CN¹²⁺ at a bond length of 0.5: finding a lower bound with a short, complete proof

An electron moves around two fixed nuclei on the z axis: A, of charge 7, at z = −0.25, and B, of charge 6, at z = 0.25. Its distances are a from A and b from B. E is the ground-state energy. In atomic units, without the constant Coulomb energy between A and B,
  H = −∇²/2 + V, with V = −7/a − 6/b.
A large variational calculation gives a computed E, which guides the searches but is not used in the proofs. The task is to prove a lower bound without a basis set, and to find an upper bound.

The configurations are |a − b| ≤ 0.5 ≤ a + b. Let c = (a² + b² − 0.25)/(2ab), the cosine of the angle between the directions to A and B. The lowest state is unique and has no nodes, so it is a function of a and b. With Δ = ∇²,
  |∇a|² = 1, |∇b|² = 1, ∇a·∇b = c, Δa = 2/a, Δb = 2/b.

The local energy of φ = exp(−S) is
  W = Hφ/φ = V + ΔS/2 − |∇S|²/2.
For any state ψ of this form, integration by parts gives ⟨ψ|H − W|ψ⟩ = ∫|∇ψ − ψ∇φ/φ|²/2 ≥ 0, so E ≥ inf W (Barta's inequality). Here S must be finite inside the region. It may have cusps, but no kink across a surface, which would add a delta function to W. To be checked by hand, the proof must be short, so allow at most 30 terms in the numerator of W minus a constant, as one fraction in a and b. Limits are for ε → 0⁺. Proved bounds are rounded outwards, the window comes from the printed bounds, and its percentage is rounded up.

A beam search adds simple terms to S one at a time, within that limit, with constants sized from the variational calculation. At each step it keeps up to three forms of S, judged by their gap to the computed E and the length of the numerator, and in all it tries about 90. The steps below retrace the start of the winning form, and show in hindsight that all but the last fall short of the final bound. Each new term is compared with others that are picked afterwards, from those that do clearly worse, or from the best few of those that are too long for the search.

Start with S = αa + βb, for which
  W = (α − 7)/a + (β − 6)/b − α²/2 − β²/2 − αβc.
A search over simple configurations finds a few that bound inf W from above.
  At a = 0.5 + ε, b = ε (at B), εW tends to C₁ = β − 6, which must not be negative.
  At a = 0.1, b = 0.6 (on the axis, on the side of A), W is W₁ = −α²/2 − αβ − β²/2 + 10α + 5β/3 − 80.
So inf W ≤ W₁ + 25C₁/3 = −α²/2 − αβ − β²/2 + 10α + 10β − 130 = −80 − (α + β − 10)²/2. Whatever the coefficients, that is at most −80.

Some candidates for a term γf, with all the coefficients optimized (computed):
  f | terms in the numerator | best γ | inf W
  ln(1 + a − b) | 15 | 4.4 | −46
  ab/(0.2 + ab) | 32 | 3.3 | −51
  (a − b)²/(0.2 + (a − b)²) | 66 | −1.8 | −51
  (a − b)² | 15 | −2.7 | −41
  a/(0.5 + b) | 21 | −4.2 | −58
Another candidate within the limit, ln(1.5 − a + b), does better at this step. But the winning form has f = (a − b)², for which Δf = 12 − 4a/b − 4b/a − 4c, so that S = αa + βb + γ(a − b)².
The winning form has one more term, ln(1 + a − b), which raises inf W to about −39.1 (computed). But no short proof is found beyond this step, so stop here.
This step's optimum has α ≈ 4.82, β ≈ 3.32 and γ ≈ −2.75, and gives inf W ≈ −40.8. To leave room to round the coefficients, aim for E ≥ −41. The best bound proved along the way is E ≥ −39.6, with S = 7a + b − 17(a − b)²/4 − 2 ln(1 + a − b), but its proof is not short enough to check by hand.

Round the coefficients to fractions one at a time, optimizing the rest again. Repeat with larger denominators, and keep the shortest proof found. With S = 24a/5 + 33b/10 − 14(a − b)²/5,
  ∂S/∂a = 24/5 − 28(a − b)/5
  ∂S/∂b = 33/10 + 28(a − b)/5
  ΔS = 48/(5a) + 33/(5b) − 168/5 + 56a/(5b) + 56b/(5a) + 56c/5
Multiply W + 41 by D = 200ab, which is positive, one part at a time:
  D(V + 41) = −1200a − 1400b + 8200ab
  DΔS/2 = −140 + 660a + 960b + 1680a² − 3360ab + 1680b²
  D|∇S|²/2 = 64ab(6 − 7a + 7b)² + 2(33 + 56a − 56b)(6 − 7a + 7b)(−1 + 4a² + 4b²) + ab(33 + 56a − 56b)²
    = −396 − 210a + 210b + 2368a² + 1825ab + 2368b² + 840a³ − 2520a²b + 2520ab² − 840b³ − 3136a⁴ + 12544a³b − 18816a²b² + 12544ab³ − 3136b⁴
  N = D(W + 41) = 256 − 330a − 650b − 688a² + 3015ab − 688b² − 840a³ + 2520a²b − 2520ab² + 840b³ + 3136a⁴ − 12544a³b + 18816a²b² − 12544ab³ + 3136b⁴
Put a = v/2 + w and b = 1/2 − v/2 + w, with 0 ≤ v ≤ 1 and w ≥ 0. Then
  4N = 240 − 3761v − 642w + 19465v² + 6556w² − 28448v³ + 12544v⁴
    Its terms come closest to cancelling near v = 1, w = 0.049, so try simple squares, including some that are small there, and choose among them by linear programming:
    = 111(1 − v)²(2 − 15v)²/2 + 49(1 − 20w)²/3 + 43v²(1 − v) + 50v²(1 − v)² + 5/3 + 13v + 34w/3 + 5v²/2 + 68w²/3 + 13v⁴/2
In the final forms, every term is a product of squares and of factors that are nonnegative in the allowed ranges, so W ≥ −41 everywhere, and E ≥ −41.

For an upper bound, try ψ = P exp(−S), with S = α(a + b) and P a polynomial. With the parameters optimized (computed), a constant polynomial gives −34.92.
For one more term in it, 13 candidates are tried. The best, and a few of those that do clearly worse, would give:
  a²: −34.92
  b⁴: −37.22
  a³: −34.94
  (a − b)⁴: −36.65
Keep b⁴.
The other 12 are tried for the next term, and are listed in the same way:
  a⁴: −37.65
  b²: −37.30
  a²: −37.40
Keep a⁴.

Take S = 13(a + b)/2 and P = 1 + 36b⁴ + 12a⁴. By the variational principle E ≤ ⟨WP² + |∇P|²/2⟩/⟨P²⟩, where ⟨X⟩ is the mean of X with weight exp(−2S). Here
  W = V + ΔS/2 − |∇S|²/2 = −1/(2a) + 1/(2b) − 169(1 + c)/4
  P² = 1 + 24a⁴ + 72b⁴ + 144a⁸ + 864a⁴b⁴ + 1296b⁸
  |∇P|²/2 = 1152a⁶ + 10368b⁶ + 6912a³b³c
Put a = 0.25(λ + μ) and b = 0.25(λ − μ). The volume element is proportional to λ² − μ², with μ from −1 to 1 and λ from 1 to ∞. Every integrand is then a polynomial times exp(−kλ), and the integrals Aₙ of λⁿ exp(−kλ) obey Aₙ = A₀ + nAₙ₋₁/k.
With the exact means, ⟨P²⟩ ≈ 4.9373 and ⟨WP² + |∇P|²/2⟩ ≈ −185.70, which proves E ≤ −37.61.

Together, −41 ≤ E ≤ −37.61, a window of 3.39. The continuum starts at 0, so the state is bound, and the window is at most 9.1% of its binding energy.